Envelope bounds from Coulomb and oscillator tangents

(a) A particle in three dimensions has H = −∇² + V with V = ln(r + 1)/2 (ħ²/2m = 1). E(n, ℓ) is the level with n radial nodes and angular momentum ℓ. Enclose E(0, 8), E(1, 0) and E(1, 2).
(b) As in (a), with V = ln(r + 4)/2.

Bounds are rounded outwards (lower ones down, upper ones up). Percentage gaps come from the rounded numbers as printed.

(a) Here V′ = 1/(2(r + 1)), and
  (r²V′)′ = r(r + 2)/(2(r + 1)²) ≥ 0
  (V′/r)′ = −(2r + 1)/(2r²(r + 1)²) ≤ 0
So V is convex in −1/r and concave in r². It lies above each tangent A − Z/r, with levels A − Z²/(2n + 2ℓ + 2)², and below each tangent B + ω²r², with levels B + ω(4n + 2ℓ + 3).

E(0, 8). The best Coulomb contact solves r³V′ = 162, near r = 18.5. At r = 18, Z = r²V′ = 162/19 and A = V + rV′ = 9/19 + (1/2) ln 19, so E ≥ 9/19 + (1/2) ln 19 − (9/19)² > 1.721. For the oscillator r³V′ = 361/2 near 19.5. At r = 19, ω² = V′/(2r) = 1/1520 and B = V − rV′/2 = (1/2) ln 20 − 19/80, so E ≤ (1/2) ln 20 − 19/80 + 19√(1/1520) < 1.748.

E(1, 0). The best Coulomb contact solves r³V′ = 8, near r = 4.43. At r = 4, Z = r²V′ = 8/5 and A = V + rV′ = 2/5 + (1/2) ln 5, so E ≥ 2/5 + (1/2) ln 5 − (2/5)² > 1.044. For the oscillator r³V′ = 49/2 near 7.45. At r = 7, ω² = V′/(2r) = 1/224 and B = V − rV′/2 = (1/2) ln 8 − 7/32, so E ≤ (1/2) ln 8 − 7/32 + 7√(1/224) < 1.289.

E(1, 2). The best Coulomb contact solves r³V′ = 32, near r = 8.46. At r = 8, Z = r²V′ = 32/9 and A = V + rV′ = 4/9 + (1/2) ln 9, so E ≥ 4/9 + (1/2) ln 9 − (4/9)² > 1.345. For the oscillator r³V′ = 121/2 near 11.5. At r = 11, ω² = V′/(2r) = 1/528 and B = V − rV′/2 = (1/2) ln 12 − 11/48, so E ≤ (1/2) ln 12 − 11/48 + 11√(1/528) < 1.493.

The bounds, and their gap as a share of the state's kinetic energy, are
level | lower | upper | numerical (uncertified) | kinetic energy (uncertified) | gap
E(0, 8) | 1.721 | 1.748 | 1.7332 | 0.237 | 11%
E(1, 0) | 1.044 | 1.289 | 1.1946 | 0.210 | 117%
E(1, 2) | 1.345 | 1.493 | 1.4225 | 0.225 | 66%

(b) Here V′ = 1/(2(r + 4)), and
  (r²V′)′ = r(r + 8)/(2(r + 4)²) ≥ 0
  (V′/r)′ = −(r + 2)/(r²(r + 4)²) ≤ 0
So V is convex in −1/r and concave in r².

E(0, 8). The best Coulomb contact solves r³V′ = 162, near r = 19.7. At r = 20, Z = r²V′ = 25/3 and A = V + rV′ = 5/12 + (1/2) ln 24, so E ≥ 5/12 + (1/2) ln 24 − (25/54)² > 1.791. For the oscillator r³V′ = 361/2 near 20.8. At r = 21, ω² = V′/(2r) = 1/2100 and B = V − rV′/2 = (1/2) ln 25 − 21/100, so E ≤ (1/2) ln 25 − 21/100 + 19√(1/2100) < 1.815.

E(1, 0). The best Coulomb contact solves r³V′ = 8, near r = 5.30. At r = 5, Z = r²V′ = 25/18 and A = V + rV′ = 5/18 + (1/2) ln 9, so E ≥ 5/18 + (1/2) ln 9 − (25/72)² > 1.255. For the oscillator r³V′ = 49/2 near 8.49. At r = 9, ω² = V′/(2r) = 1/468 and B = V − rV′/2 = (1/2) ln 13 − 9/52, so E ≤ (1/2) ln 13 − 9/52 + 7√(1/468) < 1.433.

E(1, 2). The best Coulomb contact solves r³V′ = 32, near r = 9.53. At r = 10, Z = r²V′ = 25/7 and A = V + rV′ = 5/14 + (1/2) ln 14, so E ≥ 5/14 + (1/2) ln 14 − (25/56)² > 1.477. For the oscillator r³V′ = 121/2 near 12.6. At r = 13, ω² = V′/(2r) = 1/884 and B = V − rV′/2 = (1/2) ln 17 − 13/68, so E ≤ (1/2) ln 17 − 13/68 + 11√(1/884) < 1.596.

The bounds, and their gap as a share of the state's kinetic energy, are
level | lower | upper | numerical (uncertified) | kinetic energy (uncertified) | gap
E(0, 8) | 1.791 | 1.815 | 1.8023 | 0.208 | 12%
E(1, 0) | 1.255 | 1.433 | 1.3745 | 0.157 | 113%
E(1, 2) | 1.477 | 1.596 | 1.5462 | 0.181 | 66%